Effective mass along ∇x from the ground state's density, in an orthorhombic lattice with space group Pmn2₁

In the infinite continuum, H = −∇² + (∇²√ρ)/√ρ has ground state √ρ, where

ρ = 1 + 0.15 C₁ + 0.25 C₂ − 0.25 C₃ + 0.15 C₄
C₁ = cos x cos z
C₂ = cos x sin z
C₃ = cos y
C₄ = sin y sin z

The coordinates are the phases of the reciprocal basis vectors, in which ∇² = ∂x² + 1.5∂y² + 0.5∂z². For small k along ∇x the lowest band is φ|k|². Bound φ = m/m*, which is also a mean-field condensate's superfluid fraction at this density.

Bounds are rounded outwards (lower ones down, upper ones up). Percentages come from the printed numbers.

For periodic u, the state √ρ exp(iκ(x + u)) has energy κ²J, where J = ⟨ρ|∇(x + u)|²⟩ is a mean over the cell. The best u is exact to order κ², so φ = min J. Subdividing the cell proves 0.42 ≤ ρ ≤ 1.58, so φ ≥ 0.42. By Cauchy–Schwarz, any conserved current also gives a lower bound. A uniform one gives φ ≥ 1/⟨1/ρ⟩ ≥ 0.93, and straight streamlines (Leggett) the mean of each line's harmonic mean, φ ≥ 0.97. At fixed x, ρ averages to 1, so no u(x) improves on φ ≤ 1.

Any u has a residual r = ∇·ρ∇(x + u), and correcting it would lower J by exactly ⟨r (−∇·ρ∇)⁻¹ r⟩. Replacing ρ there by its extremes puts the minimum between J − R/0.42 and J − R/1.58, where R = ⟨r (−∇²)⁻¹ r⟩. These ten waves are needed, with −∇²f = tf:

wave | t | mean square
f₁ = sin x sin z | 1.5 | 1/4
f₂ = sin x cos z | 1.5 | 1/4
f₃ = sin x sin y | 2.5 | 1/4
f₄ = sin x cos y sin z | 3 | 1/8
f₅ = sin x cos y cos z | 3 | 1/8
f₆ = sin 2x | 4 | 1/2
f₇ = sin x sin y cos 2z | 4.5 | 1/8
f₈ = sin x sin y sin 2z | 4.5 | 1/8
f₉ = sin 2x sin 2z | 6 | 1/4
f₁₀ = sin 2x cos 2z | 6 | 1/4

∇x·∇C₁ = −f₂, ∇x·∇C₂ = −f₁, ∇x·∇C₃ = 0 and ∇x·∇C₄ = 0. So u = 0 has r = −0.25 f₁ − 0.15 f₂ and R = 0.25²×(1/4)/1.5 + 0.15²×(1/4)/1.5 ≈ 0.01417, giving 0.966 ≤ φ ≤ 0.992, which gains nothing from below. Next vary u in f₁ and f₂.

−∇·(C₁∇f₁) = (3/4) f₉
−∇·(C₂∇f₁) = (1/2) f₆ − (3/4) f₁₀
−∇·(C₃∇f₁) = (3/2) f₄
−∇·(C₄∇f₁) = (1/2) f₃ − f₇
−∇·(C₁∇f₂) = (1/2) f₆ + (3/4) f₁₀
−∇·(C₂∇f₂) = (3/4) f₉
−∇·(C₃∇f₂) = (3/2) f₅
−∇·(C₄∇f₂) = f₈

With coefficients c₁ and c₂, J = 1 + 0.125 c₁ + 0.075 c₂ + 0.375 c₁² + 0.375 c₂². Near its minimum, u = −0.17 f₁ − 0.1 f₂ has J ≈ 0.985838 and
r = 0.005 f₁ + 0.01275 f₃ − 0.06375 f₄ − 0.0375 f₅ + 0.02875 f₆ − 0.0255 f₇ + 0.015 f₈ + 0.037875 f₉ − 0.020625 f₁₀.
Then R ≈ 0.000453 (its largest parts being 37% from f₄, 23% from f₆ and 13% from f₉), so 0.98475 ≤ φ ≤ 0.98556. The best u has the symmetry of ∇x·∇ρ, and all such waves up to a cutoff give:

symmetrized waves in u | J ≤ | φ ≥ | φ ≤ | width/(1 − φ) | time
2 with t ≤ 1.5 | 0.98584 | 0.98479 | 0.98556 | 5.3% | 1 ms
5 with t ≤ 3 | 0.98560 | 0.98508 | 0.98546 | 2.6% | 1 ms
11 with t ≤ 5.5 | 0.98546 | 0.98524 | 0.98540 | 1.1% | 1 ms
26 with t ≤ 9.5 | 0.9853567 | 0.9853498 | 0.9853549 | 0.035% | 1 ms
62 with t ≤ 15 | 0.98535357 | 0.98535300 | 0.98535342 | 0.0029% | 2 ms

So 1.01486429 ≤ m*/m ≤ 1.01486473. Second order in ρ − 1 gives 1 − 0.01417, which is provably too high, by about 3.3% of 1 − φ. Along ∇y, φ lies in [0.9633, 0.9634], so that direction is heavier. Along ∇z, φ lies in [0.9912, 0.9913], so that direction is lighter.

Changing the modulation gives:

ρ | second order | certified φ
1 + 0.075 C₁ + 0.125 C₂ − 0.125 C₃ + 0.075 C₄ | 0.9965 | [0.9964, 0.9965]
1 + 0.25 C₂ − 0.25 C₃ + 0.15 C₄ | 0.9896 | [0.9892, 0.9893]
1 + 0.15 C₁ − 0.25 C₃ + 0.15 C₄ | 0.9963 | [0.9961, 0.9962]
1 + 0.15 C₁ + 0.25 C₂ + 0.15 C₄ | 0.9858 | [0.9856, 0.9857]
1 + 0.15 C₁ + 0.25 C₂ − 0.25 C₃ | 0.9858 | [0.9854, 0.9855]